Extinction rate of a population with double branching and hopping

Each site of an infinite chain is empty (0) or holds a particle (1). Strings of adjacent sites change as follows:
1 → 0 at rate 1
010 → 111 at rate 0.25
10 → 01 and 01 → 10 at rate 0.5 each
Bound the gap α above the empty state: the supremum of the rates at which the mean particle number decays exponentially from every finite start.

Bounds are rounded outwards (lower ones down, upper ones up). Percentages come from the printed bounds.

Let [w] count the occurrences of a pattern w, with * for any site, and let a prime denote the expected rate of change. Empty sites can be eliminated, as in [10] = [1] − [11]. Then
[1]′ = −0.5[1] − [11] + 0.5[111]
[11]′ = 0.5[1] − 4[11] + 1.5[1*1] − 0.25[1*11] − 0.25[11*1] + 0.5[1111]
[1*1]′ = 0.25[1] + 0.5[11] − 4[1*1] + 0.25[111] + 1.5[1**1] − 0.25[1*11] − 0.25[11*1] − 0.25[1**11] + 0.25[1*111] − 0.25[11**1] + 0.25[111*1]
[111]′ = 0.25[1] − 0.5[11] + 0.5[1*1] − 4.25[111] + 0.5[1*11] + 0.5[11*1] − 0.5[11*11] + 0.5[11111]

Lower bounds. These equations need not close. It is enough to find a combination F, at least a multiple of the particle number, with F′ ≤ −γF in every finite configuration; then α ≥ γ.
- F = [1] has F′ = −0.5[1] − [11] + 0.5[111]. On the configurations 1, 11, 101, 111, 1001, 1011, 1101, 1111, −F′/F is 0.50, 1.00, 0.50, 1.00, 0.50, 0.83, 0.83, 1.00. In general −F′ − 0.5F = 0.5[11] + 0.5[011] ≥ 0, so α ≥ 0.5.
- F = 15[1] − 4[11] = 11[1] + 4[01] has F′ = −9.5[1] + [11] − 6[1*1] + 7.5[111] + [1*11] + [11*1] − 2[1111]. On the configurations 1, 11, 101, 111, 1001, 1011, 1101, 1111, −F′/F is 0.63, 0.69, 0.83, 0.68, 0.63, 0.79, 0.79, 0.67. In general −F′ − 0.63F = 0.05[1] + 0.02[11] + 0.5[011] + 5[101] + [0011] + [0101] ≥ 0, so α ≥ 0.63.
- F = 10[1] − 3[11] − [1*1] + [111] = 7[1] + 2[01] + [001] has F′ = −6.5[1] + [11] + 0.5[111] − 1.5[1**1] + 1.5[1*11] + 1.5[11*1] − 1.5[1111] + 0.25[1**11] − 0.25[1*111] + 0.25[11**1] − 0.5[11*11] − 0.25[111*1] + 0.5[11111]. On the configurations 1, 11, 101, 111, 1001, 1011, 1101, 1111, −F′/F is 0.65, 0.71, 0.68, 0.71, 0.73, 0.71, 0.71, 0.71. In general −F′ − 0.65F = 0.45[11] + 0.5[011] + 0.65[101] + [1001] + 0.25[01001] + 0.25[10010] ≥ 0, so α ≥ 0.65.

Upper bounds. Ending the process once its particles span more than 3 sites only speeds the decay. The shapes 1, 11, 101, 111 then have the generator G = [[−1.25,0,0,0.25], [2,−3,1,0], [2,1,−4.5,0], [0,2,1,−4]]. The vector f = (21, 30, 20, 26) has −Gf = (19.75, 28, 18, 24) ≤ 0.941f, so α ≤ 0.941. Widths 2, 4, 6, 9, 12 with f optimized give 1.25, 0.804, 0.710, 0.6815, 0.67757 (the last in 4 s).

An F with F′ ≥ −γF likewise gives α ≤ γ. Linear programs over the patterns up to each length, verified in integers, give:
length | α ≥ | α ≤ | seconds
1 | 0.500 | 1.00 | 0.2
2 | 0.633 | 0.892 | 0.2
3 | 0.6708 | 0.765 | 0.2
4 | 0.6755 | 0.720 | 0.2
5 | 0.67662 | 0.698 | 0.3
6 | 0.67687 | 0.688 | 0.7
8 | 0.67695 | 0.6796 | 15

So 0.67695 ≤ α ≤ 0.67757, a width of 0.092% of the upper bound. Counts of single sites reach 74% of the upper bound.